An electron in a nanocrystal of tetrahedral symmetry with 24 facets

In nm, the crystal is cut out by x + y ≤ 9 and 2x + y + z ≤ 10, with their images under permutations of x, y and z and changes of two signs. Bound the lowest eigenvalue λ of the continuum −∇² with hard walls, and the confinement energy 38.1λ/m meV for an effective mass of m = 0.13 electron masses.

Bounds are rounded outwards (lower ones down, upper ones up). Gaps, percentages and energies in meV come from the printed bounds.

facet | copies | corners | area | distance from (0, 0, 0) | copies×area/distance
x + y = 9 | 12 | (9/2, 9/2, −9/2), (4, 5, −4), (9/2, 9/2, −7/2), (5, 4, −4) | √2/2 | 9√2/2 | 4/3
2x + y + z = 10 | 12 | (5, 4, −4), (9/2, 9/2, −7/2), (5/2, 5/2, 5/2), (9/2, −7/2, 9/2), (5, −4, 4) | 12√6 | 5√6/3 | 432/5

The volume is 18 + 480 = 498, and a ball of that volume has a lower level (Faber–Krahn), so λ ≥ 0.4081. A trial state that is constant on scaled copies of the surface gives λ ≤ π²Σ(area/distance)/(3×volume) ≈ π²×87.733/(3×498.00), at most 0.5796.

The section at height z or −z has the area S = 200/3 − 4z²/3 for 0 ≤ z ≤ 5/2, 100/3 + 80z/3 − 20z²/3 for 5/2 ≤ z ≤ 7/2, 17 + 36z − 8z² for 7/2 ≤ z ≤ 4, 17 + 36z − 8z² for 4 ≤ z ≤ 9/2 and 260 − 72z + 4z² for 9/2 ≤ z ≤ 5. By Faber–Krahn in the plane it costs at least V = (2.4048255…)²π/S, so the lowest level of −f″ + Vf is a lower bound. With each slab's least V, integrate −f″ + Vf = 0.392f downwards from f(5) = 0:

down to z | largest S | V ≥ | −f′/f
4.75 | 8.250 | 2.20 | 4.15
4.5 | 17.00 | 1.06 | 2.13
4.25 | 25.50 | 0.712 | 1.45
4 | 33.00 | 0.550 | 1.09
3.75 | 39.50 | 0.459 | 0.871
3.5 | 45.00 | 0.403 | 0.718
3.25 | 49.58 | 0.366 | 0.603
3 | 53.33 | 0.340 | 0.513
2.75 | 56.25 | 0.322 | 0.439
2.5 | 58.33 | 0.311 | 0.377
2.25 | 59.92 | 0.303 | 0.324
2 | 61.33 | 0.296 | 0.278
1.75 | 62.58 | 0.290 | 0.236
1.5 | 63.67 | 0.285 | 0.197
1.25 | 64.58 | 0.281 | 0.161
1 | 65.33 | 0.278 | 0.128
0.75 | 65.92 | 0.275 | 0.095
0.5 | 66.33 | 0.273 | 0.064
0.25 | 66.58 | 0.272 | 0.033
0 | 66.67 | 0.272 | 0.0032

With no node and f still growing at the middle, λ ≥ 0.392. Among states even under x ↔ y and x ↔ −y, Liu's Crouzeix–Raviart bound (11112 faces) puts the first two levels above 0.435 and 0.79. Given the second, Lehmann–Goerisch turns each Ritz upper bound into a lower one, here with polynomials on 116 tetrahedra:

degree | functions | lower | upper | gap/upper | time
2 | 126 | 0.446 | 0.491 | 9.2% | 20 ms
3 | 455 | 0.4714 | 0.4730 | 0.34% | 60 ms
4 | 1116 | 0.47227 | 0.47249 | 0.047% | 0.1 s
6 | 3898 | 0.472394 | 0.472425 | 0.0066% | 1.2 s

With 0.472394 ≤ λ ≤ 0.472425, the energy is 138.447 to 138.457 meV, of which Faber–Krahn proves 86% and the slices 83%. The lowest level that is odd under x ↔ y lies in [0.9230, 0.9243], by the same method, so it is 132.05 to 132.45 meV higher.